Casimir bounds for a Heisenberg magnet in a field on an infinite decorated chain of four sites per cell

Site i has spin sᵢ and spin vector Sᵢ (ħ = 1). H is the sum of h over all shifts of the site numbers by multiples of 4. Enclose the ground-state energy per cell, e₀, for
  h = S₁·S₄ + S₁·S₆ + S₂·S₄ + S₂·S₅ + S₂·S₆ + S₃·S₄ + S₃·S₆ + S₄·S₆ − 3(S₁ᶻ + S₂ᶻ + S₃ᶻ + S₄ᶻ), with spin 1/2 on sites 1, 2 and 4; 1 on site 3

Bounds are rounded outwards (lower ones down, upper ones up). Percentages come from the rounded numbers as printed.

Giving each term its own lowest eigenvalue, e₀ ≥ −14. Larger blocks can do better, and the addition of angular momenta solves some of them. Translates of a term count as the same term.

If the spins of two groups of sites add up to p ≥ q, the scalar product of their spin vectors is at least −q(p + 1). Two groups of sites whose spins add up to p and q have, at total spin S, a scalar product of at least [S(S+1) − p(p+1) − q(q+1)]/2. When a block's field μ equals one of its allowed values of S, S(S+1)/2 − μS is least there. Allowing single bonds to take shares of the field, write h as the sum of the left sides in
  −S₁ᶻ ≥ −1/2
  S₅·S₂ ≥ −(1/2)·(3/2) = −3/4
  S₁·S₄ − (S₁ + S₄)ᶻ ≥ (2 − 2·(3/4))/2 − 1 = −3/4
  S₁·S₆ − (S₁ + S₆)ᶻ ≥ −3/4
  S₆·S₂ ≥ −3/4
  S₆·S₃ − (3/2)(S₃ + S₆)ᶻ ≥ (15/4 − 3/4 − 2)/2 − 9/4 = −7/4
  (1/2)S₆·S₄ ≥ −(1/2)·(1/2)·(3/2) = −3/8
  (1/2)[S₆·S₄ − (S₄ + S₆)ᶻ] ≥ (1/2)[(2 − 2·(3/4))/2 − 1] = −3/8
  S₂·S₄ ≥ −3/4
  S₃·S₄ − (3/2)(S₃ + S₄)ᶻ ≥ (15/4 − 2 − 3/4)/2 − 9/4 = −7/4
The shared terms add up: −1 − 1 − 1 = −3 for S₁ᶻ; −1 − 1/2 − 1·(3/2) = −3 for S₄ᶻ; −1 − 1·(3/2) − 1/2 = −3 for S₂ᶻ; −1·(3/2) − 1·(3/2) = −3 for S₃ᶻ; 1/2 + 1/2 = 1 for S₄·S₆. So e₀ ≥ −17/2 = −8.5.

Allowing stars (a site with some of its neighbours), write h as the sum of the left sides in
  S₁·S₄ − (S₁ + S₄)ᶻ ≥ −3/4
  S₆·S₃ − (3/2)(S₃ + S₆)ᶻ ≥ −7/4
  (1/4)[S₆·S₄ − (S₄ + S₆)ᶻ] ≥ (1/4)[(2 − 2·(3/4))/2 − 1] = −3/16
  (1/4)[S₂·S₄ − (S₂ + S₄)ᶻ] ≥ −3/16
  S₃·S₄ − (3/2)(S₃ + S₄)ᶻ ≥ −7/4
  (2/3)[S₆·(S₁ + S₉) − (3/2)(S₁ + S₆ + S₉)ᶻ] ≥ (2/3)[(15/4 − 3/4 − 2)/2 − 9/4] = −7/6
  (1/4)S₆·(S₄ + S₈) ≥ −(1/4)·(1/2)·2 = −1/4
  (1/6)S₆·(S₂ + S₄ + S₈ + S₁₀) ≥ −(1/6)·(1/2)·3 = −1/4
  (1/3)S₆·(S₁ + S₂ + S₄ + S₈ + S₉ + S₁₀) ≥ −(1/3)·(1/2)·4 = −2/3
Here −1 − (2/3)·3 = −3 for S₁ᶻ; −1 − 1/4 − 1/4 − 1·(3/2) = −3 for S₄ᶻ; −1·(3/2) − 1/4 − 1/4 − (2/3)·(3/2) = −3 for S₂ᶻ; −1·(3/2) − 1·(3/2) = −3 for S₃ᶻ; 1/4 + 1/4 + 1/6 + 1/3 = 1 for S₄·S₆, S₂·S₄; 2/3 + 1/3 = 1 for S₁·S₆, S₂·S₅; (1/6)·2 + (1/3)·2 = 1 for S₂·S₆. So e₀ ≥ −167/24 ≥ −6.9584.

Over all pairs of a group with total spin S, Σ Sᵢ·Sⱼ = [S(S+1) − Σ sᵢ(sᵢ+1)]/2. Allowing fully connected groups, write h as the sum of the left sides in
  (2/3)[S₁·S₄ − (S₁ + S₄)ᶻ] ≥ (2/3)[(2 − 2·(3/4))/2 − 1] = −1/2
  (2/3)[S₆·S₃ − (3/2)(S₃ + S₆)ᶻ] ≥ −7/6
  (8/9)[S₃·S₄ − (3/2)(S₃ + S₄)ᶻ] ≥ (8/9)[(15/4 − 2 − 3/4)/2 − 9/4] = −14/9
  (1/27)[S₆·(S₁ + S₃) − 2(S₁ + S₃ + S₆)ᶻ] ≥ (1/27)[(6 − 3/4 − 15/4)/2 − 4] = −13/108
  (10/27)[S₆·(S₁ + S₉) − (3/2)(S₁ + S₆ + S₉)ᶻ] ≥ (10/27)[(15/4 − 3/4 − 2)/2 − 9/4] = −35/54
  (5/27)[S₆·(S₃ + S₉) − 2(S₃ + S₆ + S₉)ᶻ] ≥ (5/27)[(6 − 3/4 − 15/4)/2 − 4] = −65/108
  (5/27)[S₂·(S₄ + S₅) − (3/2)(S₂ + S₄ + S₅)ᶻ] ≥ (5/27)[(15/4 − 3/4 − 2)/2 − 9/4] = −35/108
  (1/27)S₆·(S₁ + S₈ + S₉) ≥ −(1/27)·(1/2)·(5/2) = −5/108
  (2/9)S₆·(S₁ + S₂ + S₈ + S₉ + S₁₀) ≥ −(2/9)·(1/2)·(7/2) = −7/18
  (1/3)[S₁·S₄ + S₁·S₆ + S₄·S₆ − (3/2)(S₁ + S₄ + S₆)ᶻ] ≥ (1/3)[(15/4 − 3·(3/4))/2 − 9/4] = −1/2
  (5/9)[S₂·S₄ + S₂·S₆ + S₄·S₆] ≥ (5/9)(3/4 − 3·(3/4))/2 = −5/12
  (1/9)[S₃·S₄ + S₃·S₆ + S₄·S₆ − 2(S₃ + S₄ + S₆)ᶻ] ≥ (1/9)[(6 − 2 − 2·(3/4))/2 − 4] = −11/36
Here 2/3 + 1/3 = 1 for S₁·S₄; −2/3 − (1/27)·2 − (10/27)·3 − (5/27)·2 − (5/27)·(3/2) − (1/3)·(3/2) = −3 for S₁ᶻ; −2/3 − (8/9)·(3/2) − (5/27)·(3/2) − (1/3)·(3/2) − (1/9)·2 = −3 for S₄ᶻ; 2/3 + 1/27 + 5/27 + 1/9 = 1 for S₃·S₆; −(2/3)·(3/2) − (1/27)·2 − (10/27)·(3/2) − (5/27)·2 − (5/27)·(3/2) − (1/3)·(3/2) − (1/9)·2 = −3 for S₂ᶻ; −(2/3)·(3/2) − (8/9)·(3/2) − (1/27)·2 − (5/27)·2 − (1/9)·2 = −3 for S₃ᶻ; 8/9 + 1/9 = 1 for S₃·S₄; 1/27 + 10/27 + 1/27 + 2/9 + 1/3 = 1 for S₁·S₆; 10/27 + 5/27 + 5/27 + 1/27 + 2/9 = 1 for S₂·S₅; 5/27 + 1/27 + 2/9 + 5/9 = 1 for S₂·S₄; (2/9)·2 + 5/9 = 1 for S₂·S₆; 1/3 + 5/9 + 1/9 = 1 for S₄·S₆. So e₀ ≥ −355/54 ≥ −6.5741. Allowing bipartite blocks (two groups with every bond between them) gains nothing.

For an upper bound, take the state, repeated every eight sites, with
  S₁ + S₃ + S₄ + S₈ + S₁₀ (spin 3) and S₆ coupled to spin 5/2 up, with scalar product −2 and ⟨S₁ᶻ⟩ = ⟨S₄ᶻ⟩ = ⟨S₈ᶻ⟩ = ⟨S₁₀ᶻ⟩ = 10/21, ⟨S₃ᶻ⟩ = 20/21, ⟨S₆ᶻ⟩ = −5/14
  S₅ᶻ = 1/2, S₇ᶻ = 1
In a group of sites at its largest spin p, Sᵢ acts as sᵢ/p times the group's spin, and an inner bond gives sᵢsⱼ. The moments follow from a rule: if spins p and q are coupled to total spin S with Sᶻ = S, the first has the mean z component [S(S+1) + p(p+1) − q(q+1)]/(2S + 2). A bond between separate factors of the state gives ⟨Sᵢᶻ⟩⟨Sⱼᶻ⟩. Two cells give e₀ ≤ [1/4 − 1/3 + (10/21)·(10/21) + (10/21)·(1/2) + (10/21)·(−5/14) + 1/2 − 2/3 − 1/3 + (1/2)·(10/21) + (1/2)·(10/21) − 1/3 + (−5/14)·(10/21) − 1/3 + 10/21 + 10/21 + 1/4 − 3·4]/2 = −2524/441 ≤ −5.7233.

Hence −6.5741 ≤ e₀ ≤ −5.7233, a gap of 15% of the trial energy's depth below the spectrum's mean (at 0).